Bound states of a waveguide link with two leads

A B · ·
· C · ↑
D E F G
· · · ↓

A to G are unit squares. Each arrow continues its row or column to infinity. With hard walls, bound the eigenvalues λₙ of −∇² below the continuum.

Bounds are rounded outwards (lower ones down, upper ones up). Gaps and binding energies come from the printed numbers.

The leads are 1 wide, so the continuum's edge is π² = 9.869604. Cutting off the leads and separating these pieces, with Neumann conditions on all sides that aren't entirely wall, can only lower any level that lies below the edge:

piece | size | hard on | levels/π²
AB | 2×1 | left, right, top | (1/2)² + (1/2)² = 1/2; too high: 1 + (1/2)² = 5/4
C | 1×1 | left, right | too high: 1 + 0 = 1
D | 1×1 | left, bottom, top | too high: (1/2)² + 1 = 5/4
E | 1×1 | bottom | 0 + (1/2)² = 1/4; too high: 1 + (1/2)² = 5/4
F | 1×1 | bottom, top | too high: 0 + 1 = 1
G | 1×1 | right | (1/2)² + 0 = 1/4; too high: (1/2)² + 1 = 5/4

With three values below 1, at most three levels lie there. Hard walls around DEFG give 17/16, too high to show binding.

Cut each lead off. A hard wall at the cut raises the levels. A Robin wall with the coefficient κ = √(t − ε), where t is that lead's threshold, can only lower any level that lies below the energy ε. With ε at the edge, finite elements (Lehmann–Goerisch from below, Ritz from above) bracket the count:

lead kept, in widths | Robin levels ≥ | hard levels ≤ | count | time
0 | 6.142, 8.032, 9.731, 13.48 | 7.954, 9.709, 11.75 | 2 to 3 | 0.5 s
1/2 | 7.470, 8.120, 9.731, 12.05 | 7.849, 8.728, 9.754, 13.70 | 3 | 0.6 s
3/2 | 7.693, 8.247, 9.732, 10.44 | 7.716, 8.288, 9.738, 12.19 | 3 | 0.3 s

Putting ε at each level gives the lower bounds below, and trial tails that decay at the rate κ give the upper ones. Binding is the edge minus the upper bound.

n | κ | lower | upper | binding/edge | gap/binding
1 | 1.471 | 7.70431 | 7.70448 | 21.9% | 0.0079%
2 | 1.265 | 8.26669 | 8.26694 | 16.2% | 0.016%
3 | 0.3676 | 9.73403 | 9.73435 | 1.37% | 0.24%

So exactly three levels lie below the edge. The maps give the trial probabilities in percent (uncertified), with the sign of ψ, or ± where both signs matter.

n = 1, with 10% in the leads:
<1  1  ·  ·
 ·  9  ·  ·
 3 29 18 30

n = 2, with 14% in the leads:
 −1  −3   ·   ·
  · −12   ·   ·
 −4 −30  ±5 +31

n = 3, with 1% in the leads:
+18 +56   ·   ·
  · +14   ·   ·
 −2  −8  −1  <1